When does the tail 1/r¹⁰ outside a hard core first bind in two dimensions, |m| = 1? Pointwise and averaged bounds

Take H = −∇² − g v(r) (ħ = 1, mass ½) in the continuum in two dimensions, with v(r) = 1/r¹⁰ outside a hard core at r = 1, where the wavefunction vanishes. Bound states with |m| = 1 appear at g = g₁, g₂, …. Write the radial function at zero energy as f/r, and bound g₁ by iterating from f₀ = 1 − 1/r. Compare the start 1 − 1/r⁴, and the case of |m| = 2.

Bounds are rounded outwards (lower ones down, upper ones up), and Temple's parameter ρ is rounded down. Errors and gaps come from the printed numbers.

Let h = Gf be the bounded solution of −h″ + h′/r = v f with h(1) = 0. G has a positive kernel and eigenvalues 1/gⱼ, so g₁ lies between the extremes of f/Gf for any positive f (Collatz–Wielandt). Put fₙ₊₁ = Gfₙ.

v f₀ = 1/r¹⁰ − 1/r¹¹
f₁ = 19/7920 − 1/(80r⁸) + 1/(99r⁹)
f₀/f₁ has an interior minimum just above 105 at r ≈ 1.06, and has its maximum 1/(19/7920) = 7920/19 ≈ 416.84 at r = ∞.
v f₁ = 19/(7920r¹⁰) − 1/(80r¹⁸) + 1/(99r¹⁹)
f₂ = 7309/409305600 − 19/(633600r⁸) + 1/(23040r¹⁶) − 1/(31977r¹⁷)
f₁/f₂ has its minimum, from the slopes, (1/110)/(29/376200) = 3420/29 ≈ 117.93 at r = 1, and has its maximum (19/7920)/(7309/409305600) = 981920/7309 ≈ 134.34 at r = ∞. Then f₃ and f₄ are found in the same way, but not written out.

G is symmetric, so aᵢ₊ⱼ = ∫₁^∞ v fᵢ fⱼ dr/r depends only on i + j, and each aₖ/aₖ₊₁ is a Rayleigh quotient above g₁.
a₀ = 1/10 − 2/11 + 1/12 = 1/660 ≈ 0.001515152
a₁ = 19/79200 − 19/87120 − 1/1440 + 179/150480 − 1/1980 = 49/4138200 ≈ 0.00001184090, a₀/a₁ = 6270/49 ≈ 127.9592
a₂ = 509/5351346000 ≈ 9.511626×10⁻⁸, a₁/a₂ = 1203930/9671 ≈ 124.4887
a₃ ≈ 7.677601×10⁻¹⁰, a₂/a₃ ≈ 123.8880
a₄ ≈ 6.203290×10⁻¹², a₃/a₄ ≈ 123.7666

Temple's inequality needs a number ρ ≤ g₂. Here Tr G = ∫₁^∞ r v (1 − 1/r²) dr/2 = 1/80 = 0.0125, so g₁ ≤ a₁/a₂ ≤ 124.5 gives g₂ ≥ 1/(1/80 − 1/124.5) ≥ 223. With ρ = 223, g₁ ≥ (ρaₖ₊₁ − aₖ)/(ρaₖ₊₂ − aₖ₊₁) if the numerator is positive, and k = 0 gives about 0.00112537/(9.37003×10⁻⁶). The row for fₙ gives the extremes of fₙ₋₁/fₙ, and then Temple's lower and Rayleigh's upper bound from the unrounded moments up to a₂ₙ, each pair with its relative gap.

iterate | least ratio | greatest | gap/g₁ | Temple | Rayleigh | gap/g₁
f₁ | 105 | 417 | 252% | 120.1 | 124.49 | 3.5%
f₂ | 117.9 | 135 | 14% | 123.61 | 123.767 | 0.13%
f₃ | 122.1 | 125.5 | 2.7% | 123.7279 | 123.7350 | 0.0057%
f₄ | 123.36 | 124.09 | 0.59% | 123.73311 | 123.733464 | 0.00029%

A validated node count gives 123.7333845 < g₁ < 123.7333846, and g₂ ≈ 558.1. Measured from the middle of that interval, the last step divided the least ratio's error by 4.4 and Rayleigh's by 20. Knowing g₂ ≥ 558 would raise Temple's bound at f₂ to 123.7319, and cut its error from 0.10% to 0.0012%.

Starting instead from f₀ = 1 − 1/r⁴:
v f₀ = 1/r¹⁰ − 1/r¹⁴
f₁ = 11/1680 − 1/(80r⁸) + 1/(168r¹²)
f₀/f₁ has an interior minimum just above 119.7 at r ≈ 1.2, and has its maximum 1/(11/1680) = 1680/11 ≈ 152.73 at r = ∞.
v f₁ = 11/(1680r¹⁰) − 1/(80r¹⁸) + 1/(168r²²)
f₂ = 461/8870400 − 11/(134400r⁸) + 1/(23040r¹⁶) − 1/(73920r²⁰)
f₁/f₂ has an interior minimum just above 123.08 at r ≈ 1.1, and has its maximum (11/1680)/(461/8870400) = 58080/461 ≈ 125.99 at r = ∞.
a₀ = 1/10 − 1/7 + 1/18 = 4/315 ≈ 0.01269841
a₁ = 11/16800 − 11/23520 − 1/1440 + 31/36960 − 1/4368 = 323/3153150 ≈ 0.0001024372, a₀/a₁ = 40040/323 ≈ 123.9628
a₂ = 121/146191500 ≈ 8.276815×10⁻⁷, a₁/a₂ = 164730/1331 ≈ 123.7641
So a₁/a₂ gives g₁ ≤ 123.765, an error of 0.026% instead of 0.61%, and f₁/f₂ lies between 123.08 and 126.0, a gap of 2.4% instead of 14%.

For |m| = 2, the radial function is f/r², −h″ + 3h′/r = v f with h(1) = 0, and aᵢ₊ⱼ = ∫₁^∞ v fᵢ fⱼ dr/r³. From f₀ = 1 − 1/r:
v f₀ = 1/r¹⁰ − 1/r¹¹
f₁ = 7/3744 − 1/(96r⁸) + 1/(117r⁹)
f₀/f₁ has an interior minimum just above 143 at r ≈ 1.09, and has its maximum 1/(7/3744) = 3744/7 ≈ 534.86 at r = ∞.
v f₁ = 7/(3744r¹⁰) − 1/(96r¹⁸) + 1/(117r¹⁹)
f₂ = 1549/142571520 − 7/(359424r⁸) + 1/(30720r¹⁶) − 1/(41769r¹⁷)
f₁/f₂ has an interior minimum just above 152.7 at r ≈ 1.01, and has its maximum (7/3744)/(1549/142571520) = 266560/1549 ≈ 172.09 at r = ∞.
a₀ = 1/12 − 2/13 + 1/14 = 1/1092 ≈ 0.0009157509
a₁ = 7/44928 − 7/48672 − 1/1920 + 71/78624 − 1/2574 = 71/12492480 ≈ 5.683419×10⁻⁶, a₀/a₁ = 11440/71 ≈ 161.1268
a₂ = 17/474259968 ≈ 3.584532×10⁻⁸, a₁/a₂ = 148248/935 ≈ 158.5540
a₃ ≈ 2.2678408×10⁻¹⁰, a₂/a₃ = 66925600/423421 ≈ 158.0592
a₄ ≈ 1.4358095×10⁻¹², a₃/a₄ ≈ 157.9486
Tr G = 1/96 ≈ 0.010417 and g₁ ≤ a₁/a₂ ≤ 158.6 allow ρ = 243. Temple's quotient at f₂ is about (1.92632×10⁻⁸)/(1.22118×10⁻¹⁰), so the moments give 157.74 ≤ g₁ ≤ 157.949, while f₁/f₂ lies between 152.7 and 173. These gaps are 0.13% and 13% of the node count's g₁ ≈ 157.9.